Ground state of 6 logarithmic charges on the half-line x > −1 beside 2 fixed charges

6 classical unit charges move on the half-line x > −1, with the pair energy −ln|x − x′|. Each also has the energy U(x) = x − 3 ln|x + 1| − (1/2) ln|x|, from a uniform field, a charge 3 fixed at −1 and a charge 1/2 fixed at 0. Find the lowest energy E₀, and how many charges lie on each side of 0.

Bounds, including the cost of any other n, are rounded outwards (lower ones down, upper ones up). Gaps come from the printed bounds.

With the order fixed, and the number n of charges left of 0, every term is convex, so the energy lies above its tangent plane and a stationary point is that sector's minimum. Following Stieltjes, let y = Π(x − x_i). The force on x_i from the other mobile charges is y″/(2y′), and must equal U′ = 1 − 3/(x + 1) − (1/2)/x. So (x² + x)y″ + (−2x² + 5x + 1)y′ vanishes at all 6 zeros of y, and is a multiple of y. The leading power fixes the factor as −12x + λ, with λ still free.

Moving −12xy to the left leaves a tridiagonal eigenvalue problem for λ:
1 ↦ 12x
x ↦ 10x² + 5x + 1
x² ↦ 8x³ + 12x² + 4x
x³ ↦ 6x⁴ + 21x³ + 9x²
x⁴ ↦ 4x⁵ + 32x⁴ + 16x³
x⁵ ↦ 2x⁶ + 45x⁵ + 25x⁴
x⁶ ↦ 60x⁶ + 36x⁵
The leading minors of λ minus this matrix, by the three-term recursion, are
λ
λ² − 5λ − 12
λ³ − 17λ² + 8λ + 144
λ⁴ − 38λ³ + 293λ² + 336λ − 2160
λ⁵ − 70λ⁴ + 1413λ³ − 7408λ² − 13680λ + 55296
λ⁶ − 115λ⁵ + 4463λ⁴ − 67193λ³ + 290380λ² + 637296λ − 2272320
λ⁷ − 175λ⁶ + 11291λ⁵ − 329933λ⁴ + 4220224λ³ − 16252128λ² − 39525120λ + 132357888

The last has 7 real roots. Each gives a y with a different n, as isolating its zeros in interval arithmetic shows, so every sector is covered. Σx and E use the unrounded zeros.
λ | Σx | zeros | n | E, at least
−2.804 | 31.402 | 0.635, 1.833, 3.415, 5.461, 8.144, 11.914 | 0 | −23.094448
2.272 | 28.864 | −0.271, 1.457, 3.081, 5.144, 7.838, 11.614 | 1 | −22.4549
10.064 | 24.968 | −0.468, −0.114, 2.477, 4.61, 7.334, 11.129 | 2 | −19.2992
20.386 | 19.807 | −0.598, −0.293, −0.063, 3.753, 6.583, 10.425 | 3 | −12.9322
32.956 | 13.522 | −0.686, −0.433, −0.2, −0.041, 5.443, 9.438 | 4 | −2.8469
47.665 | 6.167 | −0.749, −0.539, −0.326, −0.145, −0.029, 7.955 | 5 | 11.4109
64.459 | −2.23 | −0.795, −0.618, −0.431, −0.254, −0.11, −0.022 | 6 | 30.3372
Each sector attains its E, so −23.094448 ≤ E₀ ≤ −23.094447, with n = 0. Any other n costs at least 0.63 more. For n = 0, y ≈ x⁶ − 31.40x⁵ + 366.3x⁴ − 1994x³ + 5200x² − 5903x + 2106.

Cluster bounds, for comparison. Averaging over all subsets of m charges, E is 30/(m(m − 1)) times the mean energy of a subset in the weaker field tU, with t = (m − 1)/5. The same equation gives a subset's minimum. The last column is the gap per pair, relative to the unit coupling.
m | t | best positions | minimum | factor | lower bound | gap
2 | 1/5 | 1.35, 9.076 | −2.10871 | 15 | −31.631 | 57%
3 | 2/5 | 0.991, 4.353, 10.324 | −5.47693 | 5 | −27.385 | 29%
4 | 3/5 | 0.815, 2.923, 6.122, 11.052 | −10.119604 | 5/2 | −25.300 | 15%
5 | 4/5 | 0.707, 2.237, 4.368, 7.296, 11.548 | −15.99995 | 3/2 | −24.000 | 6.0%